How a Zeeman field on C1 polarizes the rest of 2-azabutadiene

2-Azabutadiene, C₃H₅N, is the planar all-trans zigzag CH₂–N–CH–CH₂, numbered 1 to 4 in that order. Its chain bonds lie in the yz plane at ±30° to +y, with the even atoms towards +z, and all its angles are 120°. It has C1–N2 = 1.27, N2–C3 = 1.39, C3–C4 = 1.34 and C–H = 1.09 Å. Ĥ is the Coulomb Hamiltonian of 4 π electrons (26 more are frozen) in 4 orbitals: π₁² π₂² of Hartree–Fock (RHF) in cc-pVDZ, and the 2 virtual π combinations closest to the STO-3G space. Its rounded integrals define a finite-basis problem, not the continuum one. Energies are in Eh, with totals counted from E(RHF) = −170.925 Eh. The Fock levels are π₁ −0.501 (45% on N2), π₂ −0.339 (42% on C4), π₃ 0.204 (40% on C1) and π₄ 0.364 (37% on C3). Percentages are uncertified weights of orbitals on atoms and, below, of vectors in excitations i → a of the RHF determinant (only the largest are listed).

ψ is the lowest of 20 ¹A′ states (in Cs), with energy E₀. Let O_b be the π spin S_z on atom b, in Löwdin-orthogonalized projections of the valence STO-3G functions. Adding −εO_a to Ĥ, where a is C1, changes ⟨O_b⟩ by εR_b to first order. Bound R_b, first when b is C4. Bounds are rounded outwards. Widths are taken from the printed bounds; other table entries, intermediate steps and diagnostics use unrounded values.

As an exception, the self-response's ratio to the uncoupled one comes from the printed numbers. Its range is rounded outwards.

R_b = 2⟨f|K⁻¹|g⟩, where K = Ĥ − E₀, and f and g are O_aψ and O_bψ, both triplets. An untimed diagonalization, then verified, supplies ψ and the gap in K ⪰ Δ for each symmetry in which f has a part:
symmetry | states | lowest state | Δ | f consists of | ‖f‖ | ‖g‖ | ⟨f, g⟩
³A′ | 15 | 81% π₂ → π₃ | 0.179 | 37% π₁ → π₃ and 33% π₂ → π₃ | 0.4142 | 0.414 | −0.0278

For any x and y, with residuals r = f − Kx and s = g − Ky, J = ⟨f, y⟩ + ⟨x, s⟩ is off by ⟨r|K⁻¹|s⟩. As ‖2K⁻¹ − 1/Δ‖ ≤ 1/Δ, R_b lies in 2J + (⟨r, s⟩ ± ‖r‖‖s‖)/Δ (Barnsley–Robinson). With x = y = 0 this is (−0.02780 ± 0.4142×0.4140)/0.179 ≈ [−1.12, 0.81]. Taking x = f/ω, with f's mean excitation energy ω = 0.220, and y likewise, gives −0.4881 + (−0.002998 ± 0.09877×0.1042)/0.179 ≈ [−0.57, −0.44]. Later rows make J stationary in larger spaces: the span of O_cψ over all atoms c, or excitations of the determinant. Widths are relative to the uncertified R_b = −0.513.
x and y | dimension | ms | 2J | centre shift | ± | R_b | relative width | R_a
x = y = 0 | 0 | 0.2 | 0 | −0.155 | 0.958 | [−1.12, 0.81] | 376% | [0.00, 1.92]
x ∝ f, y ∝ g | 1 | 0.1 | −0.488 | −0.017 | 0.058 | [−0.57, −0.44] | 25% | [1.55, 1.67]
span of all O_cψ | 3 | 0.3 | −0.5114 | −0.0023 | 0.0147 | [−0.529, −0.498] | 6.0% | [1.616, 1.644]
singles | 4 | 0.3 | −0.411 | −0.233 | 0.626 | [−1.28, −0.01] | 248% | [1.36, 2.52]
up to doubles | 11 | 0.2 | −0.422 | −0.227 | 0.581 | [−1.23, −0.06] | 228% | [1.42, 2.47]

The 3 vectors made from the correlated ψ give an interval 38 times narrower than the 11 excitations of the determinant.

For all atoms, beside the uncertified sum over uncoupled RHF orbitals:
b | bonds from C1 | ⟨f, g⟩ | uncoupled | x ∝ f, y ∝ g | span of all O_cψ | first of all the trial spaces to fix the sign
C1 | 0 | 0.1715 | 0.377 | [1.55, 1.67] | [1.616, 1.644] | x ∝ f, y ∝ g
N2 | 1 | −0.1559 | −0.313 | [−1.51, −1.30] | [−1.421, −1.396] | x ∝ f, y ∝ g
C3 | 2 | 0.0122 | 0.009 | [0.17, 0.39] | [0.278, 0.306] | x ∝ f, y ∝ g
C4 | 3 | −0.0278 | −0.072 | [−0.57, −0.44] | [−0.529, −0.498] | x ∝ f, y ∝ g

The signs provably alternate with the number of bonds. By the best bounds on R_a, the self-response is 4.28 to 4.37 times the uncoupled one.